Model of an ion on its first red and second blue sidebands: lowest level of a sector

A doublet (σz = ±1, σ₊ = σ₋† = |↑⟩⟨↓|) couples to an untruncated oscillator a. In units of a's quantum,
H = a†a + 2.5σz + 0.4(aσ₊ + a†σ₋) + 0.2(a†²σ₊ + a²σ₋).
Enclose the lowest energy E among the states that H connects to |0,↑⟩ (no quanta).

Bounds are rounded outwards (lower ones down, upper ones up). Gaps, misses and percentage errors come from the printed numbers.

a²σ₋ annihilates |0,↑⟩, and a†σ₋ and a†²σ₊ alternately generate |0,↑⟩, |1,↓⟩, |3,↑⟩, |4,↓⟩, |6,↑⟩, …. In this chain d(n) = ⟨n|H|n⟩ and β(n) = ⟨n−1|H|n⟩², counting sites from 0.
|3j,↑⟩: d(2j) = 3j + 2.5, β(2j) = 0.04(3j)(3j−1).
|3j+1,↓⟩: d(2j+1) = (3j+1) − 2.5 = 3j − 1.5, β(2j+1) = 0.16(3j+1).
Thus d = 2.5, −1.5, 5.5, 1.5, 8.5, 4.5, 11.5, 7.5, … and β = 0, 0.16, 0.24, 0.64, 1.2, 1.12, 2.88, 1.6, ….

For any weight q > 0, a link can lower the energy by at most qψ(n)² + (β/q)ψ(n−1)², by a completed square. So H ≥ diag R, with R(n) = d(n) − q(n) − β(n+1)/q(n+1) and q(0) = 0. The weights q(2j) = 3j and q(2j+1) = 0.04(3j+1) give
R(2j) = 3j + 2.5 − 3j − 4 = −1.5,
R(2j+1) = 3j − 1.5 − 0.04(3j+1) − 0.04(3j+2) = 2.76j − 1.62.
So R = −1.5, −1.62, −1.5, 1.14, −1.5, … and E ≥ R(1) = −1.62.

Now keep sites 0 to 3 exact. For the tail, q(2j) = 0.64(3j) and q(2j+1) = 0.64(3j+1) give
R(2j) = 3j + 2.5 − 0.64(3j) − 0.25 = 1.08j + 2.25,
R(2j+1) = 3j − 1.5 − 0.64(3j+1) − 0.0625(3j+2) = 0.8925j − 2.265.
Beyond site 3, R(n) ≥ R(5) = −0.48 ≥ x = −1.5744, so there the pivots of H − x, eliminated inwards by p(n) = d(n) − x − β(n+1)/p(n+1), are at least q(n). From q(4) = 3.84, rounding down:
p(3): 3.0744 − 1.2/3.84 → 2.7619
p(2): 7.0744 − 0.64/2.7619 → 6.8426
p(1): 0.0744 − 0.24/6.8426 → 0.0393
p(0): 4.0744 − 0.16/0.0393 → 0.0031
All are positive, so E ≥ −1.5744. The state ψ = (10, −100, 7, −2) has Σψ² = 10153 and Σdψ² = 250 − 15000 + 269.5 + 6 = −14474.5, and the links subtract 2(1000√0.16 + 700√0.24 + 14√0.64) ≥ 1508.2, so ⟨H⟩ ≤ (−14474.5 − 1508.2)/10153 ≤ −1.5741.

The coupling lowers the level by S = d(1) − E ≈ 0.0743. Each row is a separate certificate, whose pivots keep more digits than the worked ones.
last site kept | lower (pivots) | upper (chain cut there) | gap/S | time
1 | −1.67 | −1.53 | 1.9 | 3 ms
2 | −1.5745 | −1.5732 | 0.017 | 3 ms
3 | −1.57435 | −1.57422 | 0.0017 | 3 ms
4 | −1.5742692 | −1.5742680 | 1.6e-5 | 3 ms
5 | −1.574268923 | −1.574268847 | 1.0e-6 | 3 ms

The bound −1.62 misses by 62% of S, of which 6.0% is ⟨R⟩ − R(1) and 94.0% the dropped squares. Uncertified, ⟨a†a⟩ ≈ 1.00 and ⟨σz⟩ ≈ −0.971.

Second-order perturbation theory about site 1 gives −1.5 − 0.16/4 − 0.24/7 ≈ −1.574286, which is too low by 0.023% of S.

With the couplings scaled by λ, new round weights, and the miss and S taken from each row's upper bound:
λ | bound from the least R | E | its miss/S
0.25 | −1.50750 | [−1.50465, −1.50464] | 62%
0.5 | −1.5300 | [−1.5186, −1.5185] | 62%
1.5 | −1.770 | [−1.668, −1.667] | 62%
2 | −1.980 | [−1.800, −1.799] | 61%
3 | −2.520 | [−2.211, −2.210] | 44%